Is there a gap in a chain of 3 species with biased exchange?

Each site of an infinite chain has the states |0⟩, |1⟩, |2⟩, and H = Σhᵢ, where hᵢ acts on 2 consecutive sites as P₁ + 2P₂ + 2P₃, with orthogonal projectors on
P₁: |01⟩ − 4|10⟩
P₂: |02⟩ − 2|20⟩
P₃: 2|12⟩ − 3|21⟩
Bound Δ, the infimum of the positive spectrum over all finite defects and domain walls between zero-energy states.

All bounds are rounded outwards (lower ones down, upper ones up). The factor after “at least” comes from the printed bounds, and is rounded down.

The moves conserve the counts N(1) and N(2). Up to period 3, the repeating patterns on which no term acts are 0, 1 and 2.

Upper bounds. H maps a finite defect in such patterns only to other shapes and positions of it, and any positive level among these is at least Δ (z is the Bloch phase per step, tried at ±1). A search of hundreds of defects for low levels gave these examples:
- …000 1 000… only hops, in steps of 1. On it 17H = 17 − 4z − 4z⁻¹. At z = 1 this is 9/17.
- …000 2 000… only hops, in steps of 1. On it 5H = 10 − 4z − 4z⁻¹. At z = 1 this is 2/5.
- …111 2 111… only hops, in steps of 1. On it 13H = 26 − 12z − 12z⁻¹. At z = 1 this is 2/13.

On 3 sites, h₁+h₂ splits the strings on which it acts into connected classes:
001 010 100 (and 1 more with this spectrum): [[1,−4,0], [−4,17,−4], [0,−4,16]]/17, eigenvalues 0, 13/17, 21/17
002 020 200 (and 1 more with this spectrum): [[2,−4,0], [−4,10,−4], [0,−4,8]]/5, eigenvalues 0, 6/5, 14/5
012 021 102 120 201 210: [[745,−1020,−260,0,0,0], [−1020,1972,0,0,−884,0], [−260,0,1482,−884,0,0], [0,0,−884,2448,0,−1020], [0,−884,0,0,1833,−260], [0,0,0,−1020,−260,2570]]/1105, eigenvalues 0, 0.728, 1.24, 1.90, 2.76, …
112 121 211 (and 1 more with this spectrum): [[8,−12,0], [−12,26,−12], [0,−12,18]]/13, eigenvalues 0, 14/13, 38/13

Lower bounds. Let εₘ be the least nonzero level of m consecutive terms with open ends. Terms more than 1 apart commute, so their products are ≥ 0, and ‖h‖ ≤ 2. Squaring the block and adding its translates, as Knabe did, then gives Δ ≥ (mεₘ − 2)/(m − 1). Gosset and Mozgunov's weights j(m + 1 − j) on the terms give (28/27)(ε₆ − 3/14) at m = 6. A semidefinite program also finds a γ for which H² − γH splits into positive m-term pieces and positive distant products, so Δ ≥ γ.
m | largest matrix | εₘ ≥ | in the class of | Knabe | Gosset–Mozgunov | unknowns in the program | γ | seconds
2 | 6 | 0.7278 | 012 | none | none | 3 | 0.153846 | 0.03
3 | 12 | 0.6051 | 0122 | none | 0.00708 | – | not run | 0.01
4 | 30 | 0.5064 | 11112 | 0.00853 | 0.126 | – | not run | 0.03
5 | 90 | 0.4011 | 111112 | 0.00137 | 0.126 | – | not run | 0.07
6 | 210 | 0.3366 | 1111112 | 0.00392 | 0.126 | – | not run | 0.2

A short certificate, checked exactly, is M = {h₁,h₂} + ΣᵢΣ_P aᵢ(P) g(P) Pᵢ ≥ 0, where h = Σg(P) P:
projector | g | a₁, a₂ | g − Σa
P₁ | 1 | 1/2, 9/26 | 2/13
P₂ | 2 | 2/3, 46/39 | 2/13
P₃ | 2 | 12/13, 12/13 | 2/13
The anticommutators have total weight 1 at distance 1, as in H², and farther terms commute and have products ≥ 0. So the translates of M add up to at most H² − (2/13)H, and Δ ≥ 2/13. On each class of connected states on which a term acts, M is
001 010 100 (and 1 more with this spectrum): [[153,−716,416], [−716,3501,−2548], [416,−2548,3536]]/7514, eigenvalues 0, 0.135, 0.822
002 020 200 (and 1 more with this spectrum): [[460,−1232,624], [−1232,3348,−1768], [624,−1768,1040]]/975, eigenvalues 0, 0.101, 4.87
012 021 102 120 201 210: eigenvalues 0, 0.0476, 0.107, 2.15, 4.32, …
112 121 211 (and 1 more with this spectrum): [[96,−240,144], [−240,600,−360], [144,−360,216]]/169, eigenvalues 0 (×2), 912/169

The certificate meets the last defect's level, so Δ = 2/13 exactly. The level ε₆ exceeds Δ by a factor of at least 2.1.